Weighted cluster bounds for the Kondo lattice model on the tetragonal lattice at n = 1

Spin-½ electrons move on an infinite three-dimensional lattice. Each site i also has a localized spin ½, labelled i′. The bond vectors, in the lattice basis, are of two types:
  α (in the layers): (1,0,0), (0,1,0), with t = 1
  β (between layers): (0,0,1), with t = 0.8
Each site has six bonds.

  H = −Σ_bonds t T_ij + Σ_sites J_K S_i·S_i′,

with T_ij = Σ_σ (c†_iσ c_jσ + h.c.) and S_i the spin at i. Here J_K = 1. There is n = 1 electron per site, and e is the ground-state energy per site. How well do clusters of 2 to 6 sites, and stars, bound e from below?

Bounds are rounded outwards (lower ones down, upper ones up), and levels are rounded down unless marked “about”. Gaps and percentages come from the printed numbers.

Single bonds. Sharing each site's terms equally among its bonds writes H as a sum of two-site operators h.
  α, 2 per cell: h = −T_12 + (1/6)(S_1·S_1′ + S_2·S_2′). With N = 0 to 4 electrons the lowest levels are 0, −1/24 − (1/12)√157 ≥ −1.0859, −2.0057, −1/24 − (1/12)√157 ≥ −1.0859 and 0.
  β, 1 per cell: h = −0.8 T_12 + (1/6)(S_1·S_1′ + S_2·S_2′). The levels are 0, −1/24 − (1/60)√2569 ≥ −0.8865, −1.6073, −1/24 − (1/60)√2569 ≥ −0.8865 and 0.
The minima add, so e ≥ 2 × (−2.0057) − 1.6073 = −5.6187.

Stars. Give each site its own terms and half of each of its bonds. Its neighbours then enter through a single orbital 2, with hopping ½√(Σt²).
  Σt² = 4 × 1² + 2 × 0.8², so h = −√1.32 T_12 + S_1·S_1′, with lowest levels 0, −0.375 − 0.025√2337 ≥ −1.5836, −2.3491, −0.375 − 0.025√2337 ≥ −1.5836 and 0 for N = 0 to 4.
So e ≥ −2.3491.

Upper bounds come from trial states. Uncorrelated sites, filled at random so as to minimize just the on-site terms, have energy −0.75. A Fermi sea among frozen local spins (hardly any net spin) gives e ≤ −1.9136. Separate rods holding 1/2 of the bonds, in matrix-product states of bond dimension 50, give e ≤ −1.5475. A gap is the distance from a lower bound to −1.9136, relative to the energy −0.75 + 1.9136 = 1.1636 gained over the uncorrelated sites.

Anderson's clusters. Averaging a ground state over the lattice's symmetries keeps its energy and gives equivalent terms equal means. So if a cluster operator h has the same total coefficient, for each type of term, as one cell of H, then e = ⟨h⟩, which is at least the lowest level λ of h over all sectors of particle number and Sᶻ. Particle–hole symmetry makes a chemical potential unnecessary. A cluster's means refer to the lowest state of h, or to a mixture if there are several. The table gives the lower bound on e when each total is shared equally, and when the shares are optimized. Sites are named by position, so 100 is the site at (1,0,0).
row | sites | shape | bonds | largest sector | equal weights | optimized | gap | seconds
(a) | 000 001 010 | path | 1α 1β | 56 | −4.5390 | −4.3327 | 208% | <0.1
(b) | 000 001 010 011 | 4-ring | 2α 2β | 346 | −4.0299 | −4.0299 | 182% | <0.1
(c) | 000 001 010 100 | star | 2α 1β | 346 | −3.5510 | −3.2835 | 118% | 0.2
(d) | 000 001 010 100 110 | 4-ring, one dangling site | 4α 1β | 2252 | −3.4596 | −3.1694 | 108% | 2
(e) | 001 010 011 021 111 | star | 3α 1β | 2252 | −3.1859 | −2.8497 | 80% | 1
(f) | 011 101 110 111 121 211 | star | 4α 1β | 15184 | −2.9983 | −2.6062 | 60% | 51
Optimized, (e) with 5 sites beats every equal-weight row. At equal size, optimized (c) beats (b) and (e) beats (d) despite having fewer bonds. No row reaches the star bound.

Number the sites as listed, from 1. Row (a) has bonds α 13, β 12. Its optimized weights round to
  h = −2 T_13 − 0.8 T_12 + S_1·S_1′.
With 0, 1, 2, … electrons the lowest levels are about 0.00, −2.56, −4.333, −4.333, −4.333, −2.56, 0.00. The proved minimum gives e ≥ −4.3327.

Row (c) has bonds α 13 14, β 12. Its optimized weights round to
  h = −2(T_13 + T_14)/2 − 0.8 T_12 + S_1·S_1′.
The levels are about 0.00, −2.04, −3.283, −3.283, −3.283, −3.283, −3.283, −2.04, 0.00. The proved minimum gives e ≥ −3.2835.

Row (d) has bonds α 13 14 35 45, β 12. Its optimized weights round to
  h = −1.57(T_13 + T_14)/2 − 0.43(T_35 + T_45)/2 − 0.8 T_12 + 0.87 S_1·S_1′ + 0.02 S_2·S_2′ + 0.11 S_5·S_5′.
The levels are about 0.00, −1.75, −2.82, −3.03, −3.169, −3.169, −3.169, −3.03, −2.82, −1.75, 0.00. The proved minimum gives e ≥ −3.1694.

Row (e) has bonds α 13 34 35, β 23. In its certificate, h is the sum over rows of the coefficient times the average of the operators.
operators | equal share | mean at equal shares (uncertified) | optimized coefficient, rounded
S_i·S_i′, total 1:
  S_1·S_1′, S_4·S_4′, S_5·S_5′ | 3/5 | −0.52 | 0
  S_2·S_2′ | 1/5 | −0.37 | 0
  S_3·S_3′ | 1/5 | −0.03 | 1
The terms that leave no choice add −2(T_13 + T_34 + T_35)/3 − 0.8 T_23.
The levels are about 0.00, −1.83, −2.850, −2.850, −2.850, −2.850, −2.850, −2.850, −2.850, −1.83, 0.00. The proved minimum gives e ≥ −2.8497. Equal weights let ⟨S_3·S_3′⟩ exceed ⟨S_1·S_1′⟩ by 0.49, and the optimum brings both to about −0.09.

Reweighting (e) gains 0.3362, or 26% of its gap at equal weights.

The gap 0.9361 of (e) splits among the terms of H by the difference of their uncertified means:
term | coefficient per site | mean in the bound | in the best trial state | part of the gap
T_ij on α bonds | −2 | 0.9330 | 0.7024 | 0.461
T_ij on β bonds | −0.8 | 1.1196 | 0.5598 | 0.448
S_i·S_i′ | 1 | −0.0880 | −0.0611 | 0.027

Result: −2.3491 ≤ e ≤ −1.9136, a gap of 37%. The lower bound comes from the stars, as worked above.